A copper complex with 18 nuclei, in a field

An electron spin 1/2 has H = 200 Sᶻ + Σ A S·I (model values, MHz) with 8 × ¹⁴N (I = 1, A = 12), 1 × ³¹P (I = 1/2, A = 3), 8 × ³¹P (I = 1/2, A = −10) and 1 × ⁶³Cu (I = 3/2, A = −20). Bound the lowest energy E at M = Sᶻ + Σ Iᶻ = −11/2, −1/2 and 15/2.

Bounds are rounded outwards (lower ones down, upper ones up), and the pieces' minima and the coefficients in Hψ/ψ are rounded down. Gains and percentages come from the printed bounds.

A star of bonds has no sign problem, so by Perron–Frobenius each group's total spin K is maximal in the lowest state, K = (8, 1/2, 4, 3/2). Give each a piece A S·K + βSᶻ − μm, with m = Sᶻ + Kᶻ. These sum to H − μM if Σβ = 200 + 3μ, and then E ≥ μM + the sum of their minima. Their lower Breit–Rabi levels are −A/4 − μm − ½√(A²(K+½)² + 2Aβm + β²), or AK/2 ± β/2 − μm in the stretched states m = ±(K+½). With μ = 0, β = (183, 17, 0, 0) gives E ≥ −141.594 − 9.382 − 20.000 − 15.000 = −185.976 at every M.

Barta's bound is E ≥ min Hψ/ψ for any ψ > 0, with the off-diagonal elements made negative. View a group as 2K qubits with n up, and take ψ = Π zⁿ. To the diagonal energy, flip-flops add −Σ|A|z(2K − n)/2 with the electron up, and −Σ|A|n/(2z) with it down.

M = −11/2. The basis state Sᶻ = −1/2, Kᶻ = (1, −1/2, −4, −3/2) gives E ≤ −(200 + 12×1 − 3×1/2 + 10×4 + 20×3/2)/2 = −140.25. With μ = −5.5 the minima are:
  A = 12, β = 228.5, at m = −1/2: −3 − 2.75 − ½√(102² − 2742 + 228.5²) ≥ −128.097
  A = 3, β = −3, at m = −1 (stretched): 0.75 + 1.5 − 5.5 ≥ −3.250
  A = −10, β = −26, at m = −9/2 (stretched): −20 + 13 − 24.75 ≥ −31.750
  A = −20, β = −16, at m = −2 (stretched): −15 + 8 − 11 ≥ −18.000
So E ≥ −128.097 − 3.250 − 31.750 − 18.000 + 30.25 = −150.847. With z = (2, 0.2, 0.36, 0.68), Hψ/ψ is at least:
  electron up, Σn = 8: −140.85 + 18n₁ + 1.8n₂ − 3.2n₃ − 3.2n₄, least at (0, 0, 8, 0): −166.45
  electron down, Σn = 9: −86.25 − 9n₁ − 9n₂ − 8.889n₃ − 4.706n₄, least at (9, 0, 0, 0): −167.25
So E ≥ −167.25 by Barta. Diagonalizing 119 states certifies [−150.7672, −150.7671], with ⟨Kᶻ⟩ ≈ (0.83, −0.49, −3.92, −1.45).

M = −1/2. The basis state Sᶻ = −1/2, Kᶻ = (6, −1/2, −4, −3/2) gives E ≤ −(200 + 12×6 − 3×1/2 + 10×4 + 20×3/2)/2 = −170.25. With μ = −4.6 the minima are:
  A = 12, β = 226, at m = 9/2: −3 + 20.7 − ½√(102² + 24408 + 226²) ≥ −128.834
  A = 3, β = −2, at m = −1 (stretched): 0.75 + 1 − 4.6 ≥ −2.850
  A = −10, β = −23.8, at m = −7/2: 2.5 − 16.1 − ½√(45² − 1666 + 23.8²) ≥ −28.811
  A = −20, β = −14, at m = −2 (stretched): −15 + 7 − 9.2 ≥ −17.200
So E ≥ −128.834 − 2.850 − 28.811 − 17.200 + 2.3 = −175.395. With z = (2.5, 1, 1, 1), Hψ/ψ is at least:
  electron up, Σn = 13: −225.25 + 21n₁ + 3n₂, least at (1, 1, 8, 3): −201.25
  electron down, Σn = 14: −86.25 − 8.4n₁ − 3n₂, least at (14, 0, 0, 0): −203.85
So E ≥ −203.85 by Barta. Diagonalizing 144 states certifies [−175.3319, −175.3318], with ⟨Kᶻ⟩ ≈ (5.92, −0.50, −3.96, −1.48).

M = 15/2. The basis state Sᶻ = −1/2, Kᶻ = (8, 1/2, 1, −3/2) gives E ≤ −(200 + 12×8 + 3×1/2 − 10×1 + 20×3/2)/2 = −158.75. With μ = 4.7 the minima are:
  A = 12, β = 49, at m = 15/2: −3 − 35.25 − ½√(102² + 8820 + 49²) ≥ −111.778
  A = 3, β = 9, at m = 0: −0.75 − ½√(3² + 9²) ≥ −5.494
  A = −10, β = 125, at m = −1/2: 2.5 + 2.35 − ½√(45² + 1250 + 125²) ≥ −63.889
  A = −20, β = 31.1, at m = −1: 5 + 4.7 − ½√(40² + 1244 + 31.1²) ≥ −21.168
So E ≥ −111.778 − 5.494 − 63.889 − 21.168 + 35.25 = −167.079. With z = (5.9, 27, 9.3, 1.8), Hψ/ψ is at least:
  electron up, Σn = 21: −946.65 + 41.4n₁ + 42n₂ + 41.5n₃ + 8n₄, least at (16, 0, 2, 3): −177.25
  electron down, Σn = 22: −86.25 − 7.017n₁ − 1.556n₂ + 4.462n₃ + 4.444n₄, least at (16, 1, 2, 3): −177.822
So E ≥ −177.822 by Barta. Diagonalizing 88 states certifies [−163.019, −163.018], with ⟨Kᶻ⟩ ≈ (7.93, 0.50, 0.92, −1.37).

Each bound's distance from the upper end of E's enclosure, relative to that end's gain below the basis state. The last two bounds optimize a log ψ that is quadratic in the n's:
M | gain | pieces | Barta | quadratic, lower | quadratic, upper
−11/2 | 10.5171 | 0.76% | 157% | −150.7682 (0.010%) | −150.7671 (<0.01%)
−1/2 | 5.0818 | 1.2% | 561% | −175.3335 (0.033%) | −175.3318 (<0.01%)
15/2 | 4.268 | 95.1% | 347% | −165.13 (49%) | −162.971 (1.1%)